Metropolis dynamics of an Ising chain with second-neighbour coupling

Each site of an infinite chain has a spin + or −. A configuration's weight has a factor 2 for each pair of equal neighbours, 1/3 for each equal pair at distance 2 and 2 for each + spin. Each site flips at the rate min(1, new weight/old weight). Bound the generator's gap Δ in equilibrium.

All bounds are rounded outwards (lower ones down, upper ones up), and the certificate's g − Σa is rounded down. The percentage width comes from the printed bounds, as does the percentage after “at least”, which is rounded down.

Minus the generator is H = Σhᵢ, where hᵢ flips site i (the dot), and is a projector times the sum g of its two rates:
context | + → − | − → + | g
++·++ | 1 | 8/9 | 17/9
++·+− −+·++ | 1/8 | 1 | 9/8
++·−+ +−·++ | 1 | 2/9 | 11/9
++·−− +−·+− −+·−+ −−·++ | 1/2 | 1 | 3/2
+−·−+ | 1 | 1/18 | 19/18
+−·−− −−·−+ | 1 | 1/2 | 3/2
−+·+− | 1/72 | 1 | 73/72
−+·−− −−·+− | 1/18 | 1 | 19/18
−−·−− | 2/9 | 1 | 11/9

Path coupling gives Δ ≥ κ if a one-site difference between two copies always heals faster, by κ, than it spreads. It spreads to a neighbour at the difference of that neighbour's two flip rates. The worst contexts, one for each net rate:
context | healing rate | spreading rates at offsets −2,−1,1,2 | net
++++·+−−+ | 9/8 | 7/8, 0, 1/2, 7/9 | −37/36
++++·−++− | 11/9 | 7/8, 3/8, 2/3, 4/9 | −41/36
++++·−+++ | 11/9 | 7/8, 3/8, 2/3, 1/2 | −43/36
++−−·−−++ | 11/9 | 7/9, 1/2, 1/2, 7/9 | −4/3
+−−+·+−−+ | 73/72 | 7/9, 1/2, 1/2, 7/9 | −37/24
So it fails.

On 2 free sites (in parentheses) between fixed ones, the slowest blocks of H are
++(++,+−,−+,−−)++: [[18,−9,−9,0], [−8,17,0,−9], [−8,0,17,−9], [0,−2,−2,4]]/9, characteristic polynomial x(9x − 17)(81x² − 351x + 266), eigenvalues 0, (39 − √457)/18, 17/9, (39 + √457)/18
+−(++,+−,−+,−−)−+: [[2,−1,−1,0], [−2,4,0,−2], [−2,0,4,−2], [0,−1,−1,2]]/2, eigenvalues 0, 1, 2, 3
−+(++,+−,−+,−−)+−: [[2,−1,−1,0], [−8,12,0,−4], [−8,0,12,−4], [0,−8,−8,16]]/8, characteristic polynomial x(2x − 3)(8x² − 30x + 21), eigenvalues 0, (15 − √57)/8, 3/2, (15 + √57)/8
−+(++,+−,−+,−−)−− (and 1 more with this spectrum): [[37,−36,−1,0], [−72,76,0,−4], [−72,0,144,−72], [0,−72,−36,108]]/72, characteristic polynomial x(2592x³ − 13140x² + 20648x − 10101), eigenvalues 0, 1.00, 1.54, 2.53
−−(++,+−,−+,−−)−−: [[2,−1,−1,0], [−18,22,0,−4], [−18,0,22,−4], [0,−18,−18,36]]/18, characteristic polynomial x(9x − 11)(81x² − 270x + 182), eigenvalues 0, (15 − √43)/9, 11/9, (15 + √43)/9

On 3 free sites, the slowest blocks of H are
++(+++,++−,+−+,+−−,−++,−+−,−−+,−−−)++: [[216,−72,−72,0,−72,0,0,0], [−64,145,0,−72,0,−9,0,0], [−64,0,208,−72,0,0,−72,0], [0,−16,−16,68,0,0,0,−36], [−64,0,0,0,145,−9,−72,0], [0,−72,0,0,−72,216,0,−72], [0,0,−16,0,−16,0,68,−36], [0,0,0,−72,0,−4,−72,148]]/72, eigenvalues 0, 0.766, 1.10, 2.19, 2.33, …
+−(+++,++−,+−+,+−−,−++,−+−,−−+,−−−)−+: [[145,−72,−1,0,−72,0,0,0], [−16,56,0,−4,0,−36,0,0], [−72,0,216,−72,0,0,−72,0], [0,−72,−4,148,0,0,0,−72], [−16,0,0,0,56,−36,−4,0], [0,−72,0,0,−72,160,0,−16], [0,0,−4,0,−72,0,148,−72], [0,0,0,−36,0,−72,−36,144]]/72, eigenvalues 0, (51 − √601)/36, 1.04, 2.04, (51 + √601)/36, …

A short certificate, checked exactly, is M = 0.5{h₁,h₂} + 0.5{h₂,h₃} + {h₁,h₃} + ΣᵢΣ_P aᵢ(P) g(P) Pᵢ ≥ 0, where h = Σg(P) P, with one projector P for each context:
context | g | a₁, a₂, a₃ | g − Σa
++·++ | 17/9 | 0.8, 0.12, 0.78 | 0.188
++·+− | 9/8 | 0.6, 0.12, 0.22 | 0.185
++·−+ | 11/9 | 0.6, 0.06, 0.38 | 0.182
++·−− | 3/2 | 0.75, 0.06, 0.51 | 0.18
+−·++ | 11/9 | 0.38, 0.06, 0.6 | 0.182
+−·+− | 3/2 | 0.83, 0.05, 0.44 | 0.18
+−·−+ | 19/18 | 0.4, 0, 0.47 | 0.185
+−·−− | 3/2 | 0.6, 0.05, 0.67 | 0.18
−+·++ | 9/8 | 0.15, 0.12, 0.67 | 0.185
−+·+− | 73/72 | −0.1, 1, −0.07 | 0.183
−+·−+ | 3/2 | 0.43, 0.05, 0.84 | 0.18
−+·−− | 19/18 | 0.35, 0, 0.52 | 0.185
−−·++ | 3/2 | 0.5, 0.06, 0.76 | 0.18
−−·+− | 19/18 | 0.6, −0.03, 0.3 | 0.185
−−·−+ | 3/2 | 0.65, 0.05, 0.62 | 0.18
−−·−− | 11/9 | 0.5, 0.05, 0.49 | 0.182
The anticommutators have total weight 1 at each distance up to 2, as in H², and farther terms commute and have products ≥ 0. So the translates of M add up to at most H² − 0.18H, and Δ ≥ 0.18.

The transfer matrix on ++, +−, −+, −− is [[4,3,0,0], [0,0,2,6], [12,1,0,0], [0,0,6,2]]/3. From 81x⁴ − 162x³ + 54x² − 288x − 1024 = 0 its top eigenvalue is 2.795, with left vector (1, 0.4013, 0.3655, 0.3771) and right (1, 1.462, 1.605, 1.508). Unrounded, these give P(+++) = 0.174, P(++−) = 0.191, P(+−+) = 0.056, P(+−−) = 0.158, P(−++) = 0.191, P(−+−) = 0.023, P(−−+) = 0.158, P(−−−) = 0.049.

Upper bounds. A test function Σₓe^(ikx)uₓ gives Δ ≤ f/S, its Dirichlet form over its variance, per site. Below, [w] is 1 where the string w occurs and 0 elsewhere. For u = spin at k = π/2, f sums probability × rate × |change|² over one direction of each move that contributes: ++(−→+)++ 0.04452 × 8/9 × 4; ++(−→+)+− 0.005424 × 1 × 4; ++(−→+)−+ 0.1072 × 2/9 × 4; ++(−→+)−− 0.03358 × 1 × 4; −+(−→+) 0.02324 × 1 × 4; +−(−→+)++ 0.1072 × 2/9 × 4; +−(−→+)+− 0.01306 × 1 × 4; +−(−→+)−+ 0.02868 × 1/18 × 4; +−(−→+)−− 0.008983 × 1/2 × 4; −−(−→+)+ 0.03767 × 1 × 4; −−(−→+)−+ 0.008983 × 1/2 × 4; −−(−→+)−− 0.002813 × 1 × 4. S is the Fourier sum of the covariances at all distances, and both come from unrounded values. The best few distinct bounds from each length of string, with k the best multiple of π/2 or π/3 for each u:
u | mean | covariance at distance 0, 1, … | k | S | f | Δ ≤
spin | 0.157 | 0.975, 0.119, −0.419 | π/2 | 2.304 | 0.8543 | 0.371
[+−] | 0.214 | 0.168, −0.0458, −0.0397 | π/2 | 0.3288 | 0.2136 | 0.650
[−−] | 0.207 | 0.164, 0.00645, −0.0312 | π/2 | 0.272 | 0.176 | 0.648
[++−] | 0.191 | 0.154, −0.0364, −0.0364 | π/2 | 0.3006 | 0.2110 | 0.702
[+−−] | 0.158 | 0.133, −0.0249, −0.0249 | π/2 | 0.2357 | 0.1715 | 0.728
[++−−] | 0.141 | 0.121, −0.0198, −0.0198, −0.0198 | π/2 | 0.2055 | 0.1505 | 0.733
Optimizing u on 3, 4, 5, 7, 9 sites (4, 8, 16, 64, 256 parameters, 0.7 s) gives Δ ≤ 0.329, 0.327, 0.3223, 0.3219, 0.3218 at k = 11π/24.

Lower bounds. Let εₘ be the least nonzero level of m consecutive terms with the worst fixed boundary. Terms more than 2 apart commute, so their products are ≥ 0, and ‖h‖ ≤ 17/9. Squaring the block and adding its translates, as Knabe did, then gives Δ ≥ (mεₘ − 2² × 17/9)/(m − 2), which no length below makes positive. More flexibly, a semidefinite program makes Σᵢⱼhᵢhⱼ/(m − |i − j|) − γΣhᵢ/m + Y⊗1 − 1⊗Y ≥ 0 on the block, where Y acts on the excited states of m − 1 terms, within each class of strings that they connect. Over all translates Y cancels and only distant products are missing, so H² ≥ γH and Δ ≥ γ.
m | largest matrix | εₘ ≥ | that boundary | unknowns in Y | γ | seconds
3 | 8 | 0.7356 | +−…−+ | 96 | 0.219 | 0.08
4 | 16 | 0.5851 | ++…++ | 448 | 0.262 | 0.2
5 | 32 | 0.5851 | ++…++ | 1920 | 0.302 | 2
6 | 64 | 0.4730 | ++…++ | 7936 | 0.3130 | 70
7 | 128 | 0.4778 | ++…+− | – | not run | 0.1
8 | 256 | 0.4362 | ++…++ | – | not run | 0.5

What mattered at m = 5. Each version of that inequality is limited by a worst block state (uncertified), whose products at distance 0, 1, … add up to about the best γ, in units of its energy. With Y = 0 it has 23.1, 0.4, 53.0, 0.4, 23.1% of its energy on successive terms, whereas Y forces equal shares.
version | % of its energy in the leading contexts | products by distance | γ
Y = 0 | ++·−−: 20, −−·++: 20, ++·++: 19, ++·−+: 11, the rest: 30 | 1.4747, −0.0387, −1.4248, 0.0062, 0.0104 | 0.0277
no products beyond distance 2 | ++·−−: 13, −−·++: 13, ++·++: 13, ++·−+: 11, the rest: 50 | 1.422, −0.118, −1.052 | 0.252
full | ++·−−: 14, −−·++: 14, ++·++: 13, ++·−+: 11, the rest: 48 | 1.442, −0.124, −1.033, 0.007, 0.010 | 0.302

So 0.3130 ≤ Δ ≤ 0.3218, a width of 2.7% of the upper bound. The level ε₈ exceeds Δ by at least 35%.